Interpolating in the repulsion: masses 1.1, 1 and ∞ and charges −1, −0.9 and 1.2

In the 3D continuum (ħ = 1), three particles with masses 1.1, 1 and ∞ and charges −1, −0.9 and 1.2 have
H = 5p₁²/11 + p₂²/2 + 0.9/r₁₂ − 1.2/r₁₃ − 1.08/r₂₃.
E is the bottom of the spectrum, with particle 3 fixed.

Final and intermediate bounds are rounded outwards (lower ones down, upper ones up), with their coefficients rounded in the safe direction. Gaps come from the printed bounds.

1. Bazley's bound. Without 0.9/r₁₂ the ground state is exp(−1.32r₁₃ − 1.08r₂₃), at −0.792 − 0.5832 = −1.3752, and the next level is 0.4374 higher. That alone gives E ≥ −1.3752. The bare ground state has ⟨r₁₂⟩ = 3/2.64 + 3/2.16 − (3·1.32² + 7·1.32·1.08 + 3·1.08²)/(2·2.4³) ≤ 1.849, so by Cauchy–Schwarz 0.9/r₁₂ is at least 0.9/1.849 times its projector. That lifts this one state and leaves the next level where it is.
E ≥ −1.3752 + min(0.9/1.849, 0.4374) = −0.9378. Let E(c) be the energy with c/r₁₂ as the repulsion. The same value −0.9378 already bounds E(0.809), since 0.4374·1.849 ≤ 0.809, so the rest of the repulsion has gone unused.

2. A coupling at which nothing binds. Below the threshold, the deeper atom's energy, E(c) would be an eigenvalue (HVZ theorem), with an eigenfunction ψ. Following Lieb, take the inner product of its equation with r₁₃ψ. The p₁² term is positive by Hardy's inequality, particle 2's atom minus E(c) is positive, and particle 1's attraction gives minus its coupling. Adding the same for r₂₃ψ, c⟨(r₁₃ + r₂₃)/r₁₂⟩ is less than the sum of the attractive couplings, and it is at least c by the triangle inequality. At c = 1.2 + 1.08 = 2.28 no eigenvalue can lie below the threshold, so E(2.28) = −0.792.

3. Chords. E(c) is an infimum of linear functions, so it lies above its chords. More is true: after the best dilation a state has √(−⟨H⟩) = (net attraction)/(2√(kinetic energy)), which is linear in c, so their supremum √(−E) is convex and lies below its chords.
On the chord from c = 0 to 2.28, E = E(0.9) gives the far end the weight 0.9/2.28 = 15/38:
E ≥ −(23/38)·1.3752 − (15/38)·0.792 ≥ −1.1450,
E ≥ −((23/38)·√1.3752 + (15/38)·√0.792)² ≥ −1.1259.
On the chord from c = 0.809 to 2.28, E = E(0.9) gives the far end the weight (0.9 − 0.809)/(2.28 − 0.809) = 91/1471:
E ≥ −(1380/1471)·0.9378 − (91/1471)·0.792 ≥ −0.9288,
E ≥ −((1380/1471)·√0.9378 + (91/1471)·√0.792)² ≥ −0.9285.

4. A trial state. Any state's mean energy bounds E from above. Put r₁₂ = x + y, r₁₃ = x + z, r₂₃ = y + z, with volume r₁₂r₁₃r₂₃ dx dy dz. For the weight exp(−αx − βy − γz), let Π = αβγ. In units of 1/Π³, the overlap (the integral of 1) is 2(α + β + γ)(αβ + αγ + βγ) − 4Π, and the integral of 1/r₁₂ is 2α²β² + (α + β + γ)Π. By parts, ψ = e^(−F) has ⟨p²⟩ = ⟨∇²F⟩/2. Between two exponentials with exponents a, b and a′, b′ at a particle, its p² gives (a + b)(a′ + b′) − (ab′ + a′b)(1 − cos θ), with θ the angle there, and the integral of 1 − cos θ₁ is 4α²(β + γ). Take ψ = φ + χ/2, with φ = exp(2r₁₂ − 7r₁₃ − 7r₂₃) and χ = exp(−8r₁₃ − 2r₂₃).
φ² has (α, β, γ) = (10, 10, 28), Π = 2800 and overlap 2·48·660 − 4·2800 = 52160. 1/r₁₂ gives 2·100² + 134400 = 154400, 1/r₁₃ gives 2·280² + 134400 = 291200 and 1/r₂₃ gives 2·280² + 134400 = 291200.
Then p₁² gives −2·154400 + 7·291200 = 1729600 and p₂² gives −2·154400 + 7·291200 = 1729600. The kinetic energy is (5/11)·1729600 + (1/2)·1729600 = 18160800/11 and the net attraction is −0.9·154400 + 1.2·291200 + 1.08·291200 = 524976.
φχ has (α, β, γ) = (13, 7, 24), Π = 2184 and overlap 2·44·571 − 4·2184 = 41512. 1/r₁₂ gives 2·91² + 96096 = 112658, 1/r₁₃ gives 2·312² + 96096 = 290784 and 1/r₂₃ gives 2·168² + 96096 = 152544. The three 1 − cos θ give 20956, 7252 and 46080.
Then p₁² gives 40·41512 + 16·20956 = 1995776 and p₂² gives 10·41512 + 4·7252 = 444128. The kinetic energy is (5/11)·1995776 + (1/2)·444128 = 12421584/11 and the net attraction is −0.9·112658 + 1.2·290784 + 1.08·152544 = 412296.12.
χ² has (α, β, γ) = (16, 4, 20), Π = 1280 and overlap 2·40·464 − 4·1280 = 32000. 1/r₁₂ gives 2·64² + 51200 = 59392, 1/r₁₃ gives 2·320² + 51200 = 256000 and 1/r₂₃ gives 2·80² + 51200 = 64000.
Then p₁² gives 8·256000 = 2048000 and p₂² gives 2·64000 = 128000. The kinetic energy is (5/11)·2048000 + (1/2)·128000 = 10944000/11 and the net attraction is −0.9·59392 + 1.2·256000 + 1.08·64000 = 322867.2.
Relative to φ², the other two have the weights (50/39)³ ≈ 2.107251 and (1/4)·(35/16)³ ≈ 2.616882. The sums are about 223376 for the norm, 6634120 for the kinetic energy and 2238690 for the attraction.
Multiplying the exponents by λ gives ⟨H⟩ ≤ 29.700λ² − 10.022λ. At λ ≈ 0.1687, E ≤ −10.022²/(4·29.700) ≤ −0.8454.

Result: −0.9285 ≤ E ≤ −0.8454. Relative to the threshold's magnitude, 0.792, the gaps are 66.9% (no repulsion), 11.7% (Bazley), 37.8% (chord from 0), 35.4% (its square-root form), 10.5% (chord from 0.809) and 10.5% (square-root chord from 0.809). A large basis gives −0.8486 (uncertified), 0.0799 above the lower bound and 0.0032 below the upper. The last particle's binding energy is between 0.0534 and 0.1365.

Second case. Three particles with masses 1.1, 1 and ∞ and charges −1, −0.8 and 1.2 have
H = 5p₁²/11 + p₂²/2 + 0.8/r₁₂ − 1.2/r₁₃ − 0.96/r₂₃.

1. Bazley's bound. Without 0.8/r₁₂ the ground state is exp(−1.32r₁₃ − 0.96r₂₃), at −0.792 − 0.4608 = −1.2528, and the next level is 0.3456 higher. That alone gives E ≥ −1.2528. The bare ground state has ⟨r₁₂⟩ = 3/2.64 + 3/1.92 − (3·1.32² + 7·1.32·0.96 + 3·0.96²)/(2·2.28³) ≤ 1.988, so by Cauchy–Schwarz 0.8/r₁₂ is at least 0.8/1.988 times its projector.
E ≥ −1.2528 + min(0.8/1.988, 0.3456) = −0.9072. The same value −0.9072 already bounds E(0.688), since 0.3456·1.988 ≤ 0.688, so the rest of the repulsion has gone unused.

2. A coupling at which nothing binds. At c = 1.2 + 0.96 = 2.16 no eigenvalue can lie below the threshold, so E(2.16) = −0.792.

3. Chords.
On the chord from c = 0 to 2.16, E = E(0.8) gives the far end the weight 0.8/2.16 = 10/27:
E ≥ −(17/27)·1.2528 − (10/27)·0.792 = −2029/1875 ≥ −1.0822,
E ≥ −((17/27)·√1.2528 + (10/27)·√0.792)² ≥ −1.0699.
On the chord from c = 0.688 to 2.16, E = E(0.8) gives the far end the weight (0.8 − 0.688)/(2.16 − 0.688) = 7/92:
E ≥ −(85/92)·0.9072 − (7/92)·0.792 = −2583/2875 ≥ −0.8985,
E ≥ −((85/92)·√0.9072 + (7/92)·√0.792)² ≥ −0.8982.

4. A trial state. Take ψ = φ + 0.8χ, with φ = exp(r₁₂ − 4r₁₃ − 4r₂₃) and χ = exp(−5r₁₃ − r₂₃).
φ² has (α, β, γ) = (6, 6, 16), Π = 576 and overlap 2·28·228 − 4·576 = 10464. 1/r₁₂ gives 2·36² + 16128 = 18720, 1/r₁₃ gives 2·96² + 16128 = 34560 and 1/r₂₃ gives 2·96² + 16128 = 34560.
Then p₁² gives −18720 + 4·34560 = 119520 and p₂² gives −18720 + 4·34560 = 119520. The kinetic energy is (5/11)·119520 + (1/2)·119520 = 1254960/11 and the net attraction is −0.8·18720 + 1.2·34560 + 0.96·34560 = 59673.6.
φχ has (α, β, γ) = (8, 4, 14), Π = 448 and overlap 2·26·200 − 4·448 = 8608. 1/r₁₂ gives 2·32² + 11648 = 13696, 1/r₁₃ gives 2·112² + 11648 = 36736 and 1/r₂₃ gives 2·56² + 11648 = 17920. The three 1 − cos θ give 4608, 1408 and 9408.
Then p₁² gives 15·8608 + 5·4608 = 152160 and p₂² gives 3·8608 + 1408 = 27232. The kinetic energy is (5/11)·152160 + (1/2)·27232 = 910576/11 and the net attraction is −0.8·13696 + 1.2·36736 + 0.96·17920 = 50329.6.
χ² has (α, β, γ) = (10, 2, 12), Π = 240 and overlap 2·24·164 − 4·240 = 6912. 1/r₁₂ gives 2·20² + 5760 = 6560, 1/r₁₃ gives 2·120² + 5760 = 34560 and 1/r₂₃ gives 2·24² + 5760 = 6912.
Then p₁² gives 5·34560 = 172800 and p₂² gives 6912. The kinetic energy is (5/11)·172800 + (1/2)·6912 = 902016/11 and the net attraction is −0.8·6560 + 1.2·34560 + 0.96·6912 = 42859.52.
Relative to φ², the other two have the weights 1.6·(9/7)³ ≈ 3.400583 and 0.64·(12/5)³ = 8.84736. The sums are about 100889 for the norm, 1121080 for the kinetic energy and 610017 for the attraction.
Multiplying the exponents by λ gives ⟨H⟩ ≤ 11.113λ² − 6.0464λ. At λ ≈ 0.2720, E ≤ −6.0464²/(4·11.113) ≤ −0.8224.

Result: −0.8982 ≤ E ≤ −0.8224. Relative to the threshold's magnitude, 0.792, the gaps are 54.3% (no repulsion), 10.7% (Bazley), 32.8% (chord from 0), 31.25% (its square-root form), 9.6% (chord from 0.688) and 9.6% (square-root chord from 0.688). A large basis gives −0.8244 (uncertified). The last particle's binding energy is between 0.0304 and 0.1062.